The spin of five strongly repelling electrons on a nine-dot piece of the triangular lattice

The dots, with one orbital each, lie on a triangular grid:

   1           2
 3   4   5   6   7
       8       9

The 12 nearest-neighbour bonds are 3–4–5–6–7, 1–3, 1–4, 2–6, 2–7, 4–8, 5–8, 6–9 and 7–9. The Hamiltonian is H = −t Σ hᵢⱼ + U Σ nᵢ↑nᵢ↓, where hᵢⱼ = Σσ (c†ᵢσ cⱼσ + h.c.) hops along a bond. Here t = 1, so energies are in units of t.

This finite Hubbard model holds five electrons, and E(S) is its lowest energy with total spin S. Which spin does the ground state have at large U, and from which U on can that be proved?

Each U that suffices for the proof is rounded up, as are bounds marked ≤. Ratios come from the printed numbers.

The one-electron levels are −2.85568, −2.39669, −1.02978, 0, 0.51364, 1, 1.32831, 1.50245 and 1.93775. The fully polarized state fills the lowest five, for an energy of −5.7685 at any U. Let T be the hopping, P project on states with no doubly occupied dot, and Q = 1 − P. At U = ∞ only PTP is left.

S | multiplets in P | in Q | lowest of T | lowest of PTP
1/2 | 630 | 1260 | −11.5345 | −7.0849
3/2 | 504 | 504 | −9.1378 | −6.4095
5/2 | 126 | 0 | −5.7685 | −5.7685

The doublet wins at U = ∞, and since that state feels no repulsion, its energy E* ≈ −7.0849 is an upper bound at every U. For another spin, let γ be the height of PTP above E*, and κ the depth of T below E*, so that Q(H − E*)Q ≥ U − κ. With B = QTP, the Schur complement shows that this spin lies above E* once U > κ + ‖B(PTP − E*)⁻¹B†‖, and more crudely once U > κ + ‖B‖²/γ. For S = 3/2 the crude value is about 2.0529 + 13.265/0.6754. Keeping all of QHQ gives the exact U at which the spin passes E*. Each value is rounded up and verified (0.8 s in all), and covers every larger U. S = 5/2 has no states in Q, and stays above E*.

S | κ | γ | ‖B‖² | U that suffices: crude | with the resolvent | with all of QHQ
3/2 | 2.0529 | 0.6754 | 13.265 | 21.7 | 19.1 | 14.2

So the ground state is a doublet for every U ≥ 14.2. The crude test asks for 1.53 times that, and the resolvent for 1.35 times. The doublet's own energy is lower at finite U, and an upper bound found at one U holds for all smaller U. Using it in place of E* extends the proof a step at a time.

from U | E(1/2) ≤ | first other spin to reach it | proved down to U
14.2 | −8.2305 | 3/2 | 2.82
2.82 | −10.0904 | none | 0

Together these prove S = 1/2 for all U ≥ 0. Uncertified values of E(S) − E*, for the spins that depend on U, are:

U | S = 1/2 | S = 3/2
0.5 | −4.129 | −1.851
1 | −3.840 | −1.668
2 | −3.343 | −1.355
5 | −2.336 | −0.727
10 | −1.503 | −0.216
20 | −0.858 | 0.173
50 | −0.370 | 0.461

Other electron numbers N < 9 go the same way, where no spin has over 2600 multiplets.

N | E* | other S | κ | γ | ‖B‖² | U with the resolvent | with all of QHQ
2 | −5.2738 (S = 0) | 1 | −0.0214 | 0.0214 | 0.00 | 0 | 0
3 | −6.5507 (S = 1/2) | 3/2 | −0.2686 | 0.2686 | 0.00 | 0 | 0
4 | −7.3398 (S = 0) | 1 | 1.7980 | 0.2202 | 13.02 | 42.9 | 37.5
4 | the same | 2 | −1.0577 | 1.0577 | 0.00 | 0 | 0